Handy–Bessis bounds for the potential −30x⁶ + 30x² on −1 < x < 1

A particle is held in −1 < x < 1 by hard walls, where ψ = 0. It has H = ½p² + V, with V = −30x⁶ + 30x² and ħ = m = 1. V has a local minimum of 0 at x = 0; local maxima of 11.5 at x ≈ ±0.760. Bound the lowest level, E₀.

Bounds, including derived ones, are rounded outwards (lower ones down, upper ones up). Widths and widening factors come from the printed numbers.

The lowest state has no node, so μₜ = ∫xᵗψ dx are the moments of a positive measure. For a test function h, (H − E)h = R with
  R = −0.5h″ + (−30x⁶ + 30x² − E)h.
At E = E₀, ∫Rψ dx = −σh(−1) − σh(1), where σ = 0.5|ψ′| at x = 1. Taking h = xᵗ for even t gives
  −30μₜ₊₆ + 30μₜ₊₂ − Eμₜ − 0.5t(t − 1)μₜ₋₂ + 2σ = 0
With μ₀ = 1, in terms of E, μ₂, μ₄ and μ₆,
  σ = 0.5E − 15μ₂ + 15μ₆
  μ₈ = (−1 + E − 30μ₂ − Eμ₂ + 30μ₄ + 30μ₆)/30
  μ₁₀ = (E − 36μ₂ − Eμ₄ + 60μ₆)/30
  μ₁₂ = (−1 + 2E − 60μ₂ − Eμ₂ + 15μ₄ + 60μ₆ − Eμ₆)/30
  μ₁₄ = (61E − E² − 1980μ₂ + 30Eμ₂ + E²μ₂ − 60Eμ₄ + 1860μ₆ − 30Eμ₆)/900

Their Hankel matrix must be positive, also when weighted by 1 − x². For instance,
  μ₄μ₈ − μ₆² = (−μ₄ + Eμ₄ − 30μ₂μ₄ − Eμ₂μ₄ + 30μ₄² + 30μ₄μ₆ − 30μ₆²)/30 ≥ 0
Where that fails, some h has R > 0 and is not negative at a wall, which the integral above forbids at E₀. At E = 3,
  h = −x⁶ + 2x⁴ − 1.4x² + 0.46
  h″ = −30x⁴ + 24x² − 2.8
  R = 30x¹² − 60x¹⁰ + 12x⁸ + 49.2x⁶ − 33x⁴ + 6x² + 0.02
R is positive for −1 < x < 1, with minimum 0.020 at x = 0. As h > 0 too, the local energy E + R/h exceeds E, and E₀ > 3 (Barta).
At E = 3.71,
  h = −x¹⁰ + 3.4x⁸ − 5.1x⁶ + 4.35x⁴ − 2.255x² + 0.606
  h″ = −90x⁸ + 190.4x⁶ − 153x⁴ + 52.2x² − 4.51
  R = 30x¹⁶ − 102x¹⁴ + 123x¹² − 24.79x¹⁰ − 52.964x⁸ + 36.041x⁶ − 7.2885x⁴ + 0.44605x² + 0.00674
R is positive for −1 < x < 1, with minimum 0.0036 at x ≈ ±0.400. Also h > 0, so E₀ > 3.71.
At E = 6,
  h = x⁶ − 4x⁴ + 4.1x² − 1.08
  h″ = 30x⁴ − 48x² + 8.2
  R = −30x¹² + 120x¹⁰ − 93x⁸ − 93.6x⁶ + 132x⁴ − 33x² + 2.38
R is positive for −1 < x < 1, with minimum 0.044 at x ≈ ±0.393. Here h(1) = 0.02, and h changes sign at x ≈ ±0.642. Kept only where h < 0, so that hR < 0, the test function is a trial state of energy below E, so E₀ < 6.
At E = 3.83,
  h = x¹⁰ − 4x⁸ + 6.5x⁶ − 5.72x⁴ + 3.02x² − 0.796
  h″ = 90x⁸ − 224x⁶ + 195x⁴ − 68.64x² + 6.04
  R = −30x¹⁶ + 120x¹⁴ − 165x¹² + 47.77x¹⁰ + 74.72x⁸ − 60.615x⁶ + 15.0076x⁴ − 1.1266x² + 0.02868
R is positive for −1 < x < 1, with minimum 0.0027 at x ≈ ±0.230. Here h(1) = 0.004, and h changes sign at x ≈ ±0.978, so E₀ < 3.83.
The table has the best bounds found as more moments are used, each with an exactly checked h. Diagonalization guides the search for E. The interval's width is relative to the first excitation energy, E₁ − E₀ ≈ 7.24.

moments up to | largest parity block | E₀ | width | seconds
x⁶ | 2 | ≥ −0.1 | — | 0.03
x⁸ | 3 | ≥ 0.9 | — | 0.03
x¹⁰ | 3 | [1.1, 7.1] | 0.83 | 0.04
x¹² | 4 | [3.2, 5.4] | 0.30 | 0.04
x¹⁴ | 4 | [3.52, 3.94] | 0.058 | 0.04
x¹⁶ | 5 | [3.725, 3.82] | 0.013 | 0.04
x²⁰ | 6 | [3.75997, 3.76024] | 3.7×10⁻⁵ | 0.06
x²⁴ | 7 | [3.760035, 3.760122] | 1.2×10⁻⁵ | 0.06
x²⁸ | 8 | [3.7600828, 3.7600842] | 1.9×10⁻⁷ | 0.08

With moments up to x¹⁴: leaving out the matrix weighted by 1 − x² widens the interval to [3.2, 3.94], by a factor of 1.8.

Let E* be the lowest level for odd states. With test functions x h,
  R = −0.5h″ − x⁻¹h′ + (−30x⁶ + 30x² − E)h
  −30μₜ₊₆ + 30μₜ₊₂ − Eμₜ − 0.5t(t + 1)μₜ₋₂ + 2σ = 0
  σ = 0.5E − 15μ₂ + 15μ₆
  μ₈ = (−3 + E − 30μ₂ − Eμ₂ + 30μ₄ + 30μ₆)/30
  μ₁₀ = (E − 40μ₂ − Eμ₄ + 60μ₆)/30
At E = 10.8,
  h = −x¹⁰ + 4x⁸ − 6.8x⁶ + 6.3x⁴ − 3.456x² + 0.958
  h′ = −10x⁹ + 32x⁷ − 40.8x⁵ + 25.2x³ − 6.912x
  h″ = −90x⁸ + 224x⁶ − 204x⁴ + 75.6x² − 6.912
  R = 30x¹⁶ − 120x¹⁴ + 174x¹² − 58.2x¹⁰ − 88.52x⁸ + 89.7x⁶ − 28.92x⁴ + 3.0648x² + 0.0216
R is positive for −1 < x < 1, with minimum 0.0043 at x ≈ ±0.549. Also h > 0, so E* > 10.8.
At E = 11.2,
  h = x¹⁰ − 4.5x⁸ + 8.3x⁶ − 8.15x⁴ + 4.64x² − 1.289
  h′ = 10x⁹ − 36x⁷ + 49.8x⁵ − 32.6x³ + 9.28x
  h″ = 90x⁸ − 252x⁶ + 249x⁴ − 97.8x² + 9.28
  R = −30x¹⁶ + 135x¹⁴ − 219x¹² + 98.3x¹⁰ + 105.2x⁸ − 136.79x⁶ + 56.18x⁴ − 9.138x² + 0.5168
R is positive for −1 < x < 1, with minimum 0.0068 at x ≈ ±0.384. Here h(1) = 0.001, and h changes sign just inside the walls, so E* < 11.2.
Moments up to x²⁸ put E* in [10.9964586, 10.9964620], and E* − E₀ in [7.2363744, 7.2363792].